Four spinless fermions in a row of four wells, in one dimension

Four spinless fermions (ħ = m = 1) move in the continuum on the whole line, in the potential v(x) = −4/cosh²(x + 4.5) − 4/cosh²(x + 1.5) − 4/cosh²(x − 1.5) − 4.5/cosh²(x − 4.5). They have the Gaussian repulsion w(r) = 2 exp(−4r²). E is the lowest level, and E′ the second level.

Bounds, including those on v and orbital energies, are rounded outwards (lower ones down, upper ones up). Gaps come from the printed numbers.

Cutting the line at ±10 with Neumann conditions can only lower E, and v ≥ −0.001 outside. With one, two, three or four particles out there, their repulsion dropped and the rest bounded as below, the energy is at least −9.225 − 0.001 = −9.226, −6.295 − 2 × 0.001 = −6.297, −3.300 − 3 × 0.001 = −3.303 or −4 × 0.001 = −0.004. So a lower bound for |x| < 10 holds on the whole line, up to −9.226.

Inside the cuts, orbitals 1 to 6 have energies of at least −3.29980, −2.99565, −2.93109, −2.86174, −1.53835, −1.34787. Dropping w gives E ≥ −3.29980 − 2.99565 − 2.93109 − 2.86174 = −12.08828.

A preliminary trial state gives E ≤ −12.08. Bazley's inequality w ≥ P[P(w + c)⁻¹P]⁻¹P − c holds for any projection P and shift c > 0. If P keeps the orbital products with energy under the cutoff −12.08 + 6c, all others stay at or above −12.08, and a finite matrix gives the bound. Projected singly, the pairs in the orbitals (1,2,3,4), even or odd under exchange, would trade means for harmonic means:
pair | number | ⟨w⟩ | 1/⟨1/(w + 0.2)⟩ − 0.2
(1,2) odd | 1 | 0.01022 − 0.00957 ≈ 0.00065 | 0.00023
(1,3) odd | 1 | 0.013 − 0.012 ≈ 0.001 | 0.0004
(1,4) odd | 1 | 0.0011 − 0.0010 ≈ 0.0001 | 4×10⁻⁵
(2,3) odd | 1 | 0.30794 − 0.30665 ≈ 0.00129 | 0.00046
(2,4) odd | 1 | 0.15699 − 0.15574 ≈ 0.00125 | 0.00045
(3,4) odd | 1 | 0.2038 − 0.2027 ≈ 0.0011 | 0.0004
First order is about −12.08828 + 0.00065 + 0.001 + 0.0001 + 0.00129 + 0.00125 + 0.0011 ≈ −12.083. The cutoff −10.88 keeps one state and gives −12.087. The best trial state's main configurations in the first eight orbitals have these uncertified weights.
orbitals | energy | in that matrix's lowest state | in the best trial state
(1,2,3,4) | −3.29980 − 2.99565 − 2.93109 − 2.86174 = −12.08828 | 1.0000 | 0.9999
all others | – | under 0.0005 | 0.0001

Rayleigh–Ritz with walls at ±10 gives upper bounds, and gaps are relative to w's effect, 0.00505.
c | cutoff | Neumann states | lower | upper | gap | time
0.2 | −10.88 | 1 | −12.0864 | −12.0828 | 71% | 30 ms
0.3 | −10.28 | 8 | −12.0859 | −12.0829 | 59% | 40 ms
0.5 | −9.08 | 26 | −12.0853 | −12.0830 | 46% | 50 ms
0.7 | −7.88 | 80 | −12.0849 | −12.0831 | 36% | 70 ms
1 | −6.08 | 295 | −12.0845 | −12.0831 | 28% | 0.10 s
1.5 | −3.08 | 1305 | −12.08399 | −12.08323 | 15% | 0.88 s
So −12.08399 ≤ E ≤ −12.08323. Removing particles in turn leaves three particles in [−9.22403, −9.22378], costing 2.85920 to 2.86021, then two particles in [−6.29486, −6.29485], costing 2.92892 to 2.92918, then one particle in [−3.29980, −3.29979], costing 2.99505 to 2.99507.

The same method encloses the other states.
state | bound without w (inside the cuts) | main orbitals and weight | lower | upper | minus E
second level | −10.76489 | (1,2,3,5), 85% | −10.676 | −10.649 | [1.40723, 1.43499]
third level | −10.69554 | (1,2,4,5), 82% | −10.622 | −10.597 | [1.46123, 1.48699]

Other repulsions give:
w | E | E′ − E
0.2 exp(−4r²) | [−12.08774, −12.08771] | [1.33549, 1.33610]
0.5 exp(−4r²) | [−12.08706, −12.08692] | [1.35142, 1.35466]
exp(−4r²) | [−12.08607, −12.08563] | [1.37373, 1.38397]
3 exp(−4r²) | [−12.0832, −12.0808] | [1.4328, 1.4762]